Zero-point energy of ⁸⁸Sr¹⁴N from local energies

The ²Π state of ⁸⁸Sr¹⁴N, not rotating and with electron spin ignored, is modelled in cm⁻¹ on the whole line by

H = −2.01 d²/dx² + V, V = 25650y² + 1100y³ + 500y⁴, y = 1 − e⁻ˣ < 1.

Here x = 1.2(r − 2.227) for a bond length r in Å, and the reduced mass 12.079 u gives the kinetic coefficient K = 2.01. V was fitted to B3LYP/def2-TZVPP energies from 1.95 to 2.65 Å (rms error 10 cm⁻¹ about its unrounded minimum) and made to keep a single well outside that range; the rounded numbers define H.

Enclose the lowest eigenvalue E₀, and test the spectroscopic formulas for ⁸⁸Sr¹⁴N against it. All claims are about this model, not about experiment.

Bounds, including any figure marked "at least", are rounded outwards (lower ones down, upper ones up). Slacks and percentages come from the printed numbers.

Expanding, V = 25650(x² − 0.9571x³ + 0.5385x⁴ + …). Perturbation theory then gives levels Y₀₀ + ωₑ(v + ½) − ωₑxₑ(v + ½)², with ωₑ = 2√(2.01·25650) = 454.1211292, ωₑxₑ = 1.8288610 and Dunham's constant Y₀₀ = 0.0031095.

A Morse curve D(y − η)² has levels (2v + 1)√(KD)(1 − η) − K(v + ½)². With D = 25054 and η = −0.0002, V minus that curve is about −0.001002 − 10.02y + 596y² + 1100y³ + 500y⁴, which is at least −0.043 (lowest at y = 0.008). So

E₀ ≥ √(2.01·25054)·1.0002 − 2.01/4 − 0.043 ≥ 223.90.

For A = d/dx + W(y), H = K A†A + U with U = V − KW² + K(1 − y)dW/dy, so E₀ ≥ min U. A linear W repeats the Morse comparison. A term wy² in W would cancel the 1100y³ at w ≈ 2.42, and keeps U bounded below for |w| < √(500/2.01) = 15.8. Take

W = −0.47856 + 112.964y + 2.42y²,
U ≈ 226.5973 − 0.007832y − 4.412y² + 1.041y³ + 488.2y⁴.

U has minima 226.5876 at y = −0.068 and 226.5871 at y = 0.067, so E₀ ≥ 226.587. That removes 99% of the Morse bound's slack. It is still 0.019 under the best upper bound below, 226.6063930. In an uncertified grid solution the discarded K⟨A†A⟩ accounts for under 10⁻⁵ cm⁻¹, and the rest is the mean of U above the bound.

From above, take φ = exp(−112.53x − 113e⁻ˣ). Integrating by parts, 226⟨yⁿ⁺¹⟩ = (0.94 − n)⟨yⁿ⟩ + n⟨yⁿ⁻¹⟩, so ⟨y⟩ = 0.004159, ⟨y²⟩ = 0.00442367452, ⟨y³⟩ = 1.6060×10⁻⁵ and ⟨y⁴⟩ = 5.8575×10⁻⁵. The kinetic energy is 2.01·112.53/2, and

E₀ ≤ ⟨H⟩ ≈ 113.092650 + 113.467252 + 0.017666 + 0.029287, at most 226.60686.

The local energy Hφ/φ ≈ 226.686 − 13.63y − 15.69y² + 1100y³ + 500y⁴ has variance σ² = 0.62695. Also V ≥ 25070(y + 0.0006)² − 1, which puts E₁ above 668.3. Temple's inequality, E₀ ≥ ⟨H⟩ − σ²/(E₁ − ⟨H⟩), then lowers ⟨H⟩ by 0.62695/(668.3 − 226.60686) ≈ 0.001419, to E₀ ≥ 226.60543.

Now multiply φ by a polynomial F(y). Any positive ψ gives Barta's bound E₀ ≥ min Hψ/ψ, which is the factorization with W = −ψ′/ψ; a linear program chooses F for it. Temple's bound uses the F of lowest energy (Ritz's). Each slack is the distance below 226.6063930, relative to the anharmonic shift |E₀ − ωₑ/2| = 0.454.

degree ≤ | Barta | slack | Temple | slack | Ritz (upper) | time
0 | −1029.02 | 277000% | 226.60543 | 0.21% | 226.60686 | 200 ms
2 | 224.43 | 479% | 226.60549 | 0.20% | 226.60684 | 400 ms
4 | 226.544 | 14% | 226.6063920 | 0.00022% | 226.6063932 | 400 ms
6 | 226.6041 | 0.51% | 226.6063929 | 2.2×10⁻⁵% | 226.6063930 | 800 ms
8 | 226.606359 | 0.0075% | 226.6063929 | 2.2×10⁻⁵% | 226.6063930 | 2.4 s

Barta's certificate for degree ≤ 6 is F = 1 + 0.008651y + 0.02059y² − 0.7913y³ − 0.876y⁴ − 0.595y⁵ + 1.24y⁶. Its local energy dips to 226.60421 at y = −0.132, 226.60418 at y = −0.011 and 226.60420 at y = 0.101, while φ has an rms width of 0.066 in y. Sturm's theorem shows that neither F nor (H − 226.6041)(Fφ)/φ has a root with y ≤ 1.

Barta's bound passes Temple's for φ alone at degree 8. For ⁸⁸Sr¹⁴N the best enclosure is 226.6063929 ≤ E₀ ≤ 226.6063930 cm⁻¹. Hence ωₑ/2 = 227.061 is too high by at least 0.45, ωₑ/2 − ωₑxₑ/4 = 226.60335 is too low by at least 0.0030 and ωₑ/2 − ωₑxₑ/4 + Y₀₀ = 226.6064589 is too high by at least 6.5×10⁻⁵.

Gaps and ratios use the printed bounds unless stated. Intermediate decimals and uncertified values are each rounded from full precision, but the tested formulas use the printed constants. The final lower bound is the table's at degree 6, and the worked certificates are lower rungs.